Temple's bound for an electron and 7 charges in a centred squashed octahedron

Centre 1 (charge 3) is at (0,0,0); centres 2–5 (charge −0.5) are at height z = 0, 4 from the z axis, at azimuths 0°, 90°, 180° and 270°; centre 6 (charge −0.5) is at (0,0,3.2); centre 7 (charge −0.5) is at (0,0,−3.2). They are held fixed. An electron in ℝ³, at distances r₁, …, r₇ from them, has H = −½Δ − 3/r₁ + 0.5/r₂ + … + 0.5/r₇ in atomic units. We enclose its ground energy E from a trial function's mean ⟨H⟩ and variance σ².

Bounds are rounded outwards (lower ones down, upper ones up), and gaps come from the printed numbers. Each basis's ⟨H⟩ and Eckart's numerator are rounded up, and ρ and Eckart's denominator down.

The point group D₄h makes the sites within {2–5} and {6,7} equivalent. The distances, which the sums use unrounded, are
site | to 1 | to 2 | to 3 | to 4 | to 5 | to 6 | to 7 | others' charge/distance, summed | ⟨H⟩ in its 1s orbital
1 | 0 | 4 | 4 | 4 | 4 | 3.2 | 3.2 | −0.813 | −3.69
2 | 4 | 0 | 5.66 | 8 | 5.66 | 5.12 | 5.12 | 0.316 | –
6 | 3.2 | 5.12 | 5.12 | 5.12 | 5.12 | 0 | 6.4 | 0.469 | –

The ground state has no node, so the group leaves it unchanged, and all trial functions below are invariant too. If ρ is at most the next level of that symmetry, then ⟨(H−E)(H−ρ)⟩ ≥ 0, so E ≥ ⟨H⟩ − σ²/(ρ − ⟨H⟩) once ⟨H⟩ < ρ. Birman–Schwinger with N Sturmian shells on each of the 7 sites and a bounded tail certifies these floors under the first three such levels:
N | lowest | second | third | time
2 | −4.50 | −0.980 | −0.501 | 20 ms
4 | −4.50 | −0.493 | −0.204 | 30 ms
6 | −4.36 | −0.449 | −0.111 | 30 ms
8 | −4.12 | −0.443 | −0.0693 | 60 ms
12 | −3.89 | −0.425 | −0.0341 | 0.4 s
14 | −3.833 | −0.4126 | −0.02571 | 1.1 s
So take ρ = −0.413.

As a first trial function u, add up
2e^(−0.8r₁²) + 10e^(−4r₁²) + 8e^(−25r₁²).
With T = −½Δ and V = T − H, normalized u has ⟨T⟩ = 4.67, ⟨V⟩ = 8.30, ‖Tu‖² = 77.6, 2⟨Tu,Vu⟩ = 187.1 and ⟨V²⟩ = 143.2. So ⟨H⟩ is in [−3.63, −3.62] and σ² = ‖Hu‖² − ⟨H⟩² ≈ 77.6 − 187.1 + 143.2 − 13.2, from unrounded integrals, is at most 20.6, which gives E ≥ −3.63 − 20.6/3.207 ≥ −10.1.

Now give each site Gaussians with exponents 0.2×2.5ʲ, j = 0–31 for s, 1–10 for p, 1–6 for d and 2–4 for f, and keep their combinations of that symmetry; the interval integrals take 7.4 s. Temple uses the Ritz vector, and Lehmann's bound is Temple's maximized over the basis, which grows in j or in angular momentum, whichever gives the smaller σ². The split is the percentage of σ² within 0.04 of a site, from 0.04 to 0.4, and beyond 0.4 (uncertified).
basis | size | ⟨H⟩ | σ² ≤ | split | Temple | Lehmann | its gap/(−E)
s, j≤3 | 12 | −3.252 | 20.1 | 38/54/8 | −10.34 | −4.42 | 32%
s, j≤6 | 21 | −3.674 | 15.2 | 87/13/<1 | −8.34 | −4.38 | 19%
s, j≤10 | 33 | −3.687 | 3.06 | 99/1/<1 | −4.63 | −4.11 | 11%
s, j≤15 | 48 | −3.6874 | 0.320 | 100/<1/<1 | −3.786 | −3.773 | 2.3%
s, j≤20 | 63 | −3.68749 | 0.0328 | 99/<1/1 | −3.6976 | −3.6973 | 0.27%
s, j≤25 | 78 | −3.68749 | 0.00356 | 93/1/6 | −3.6886 | −3.6886 | 0.030%
s, j≤31 | 96 | −3.687492 | 0.000480 | 47/8/45 | −3.68764 | −3.68763 | 0.0037%
sp, j≤31 | 116 | −3.687493 | 0.000475 | 47/8/45 | −3.68764 | −3.68763 | 0.0037%
spd, j≤31 | 140 | −3.687495 | 0.000465 | 49/8/43 | −3.68764 | −3.68763 | 0.0037%
spdf, j≤31 | 149 | −3.687495 | 0.000464 | 49/8/43 | −3.68764 | −3.68763 | 0.0037%
In the last row Temple's bound is 0.000464/3.27 ≈ 0.00014 under ⟨H⟩, and beats the Sturmian floor −3.833.

Raising the top exponent from 186265 to 1.8×10⁷ divides σ² by 9.8 and lifts Temple's bound by 0.088, while the unrounded ⟨H⟩ moves by 6×10⁻⁸. A missing cusp costs variance in proportion to (charge × ψ)² at the site. The best ψ has |ψ| = 2.9 at {1}, |ψ| < 0.0001 at {2–5} and |ψ| = 0.00014 at {6,7}, which, counting every site, predicts shares of 100%, <1% and <1%; within 0.04 of the sites, the row s, j≤15 has 100%, <1% and <1%. In the row s, j≤3, Lehmann's vector cuts Temple's error, measured from −3.687495, 9.1-fold although only 18% of it is the wanted state; 81% is the last row's second Ritz state, at −0.318.

Leaving out some of the 149 functions moves the two unrounded bounds as follows:
left out | ⟨H⟩ rises by | Lehmann falls by
j>10 | 6.1×10⁻⁵ | 0.42
exponents up to 0.5 | 0.0049 | 0.0012
p | 2.2×10⁻⁷ | 5.4×10⁻⁷
d | 2.2×10⁻⁶ | 2.1×10⁻⁶
f | 1.4×10⁻⁷ | 1.9×10⁻⁷
those on {1} | 3.4 | no bound is left
those on {2–5} | 3.9×10⁻⁷ | 6.0×10⁻⁷
those on {6,7} | 3.9×10⁻⁷ | 6.9×10⁻⁷

With ρ = −0.98 from N = 2, Temple's last gap would be 0.00017 in place of 0.00014. Lehmann's method with two levels under ρ = −0.0258 gives E ≥ −3.68762. Its floor for the second level of this symmetry, with the second Ritz value, puts that level in [−0.3251, −0.3181], which is [3.3623, 3.3696] above E. By Eckart's inequality, at most (⟨H⟩ − E)/(ρ − E) ≤ 0.00013/3.27 ≤ 4.0×10⁻⁵ of the last Ritz vector's squared norm lies outside the true state. Altogether −3.68762 ≤ E ≤ −3.687495.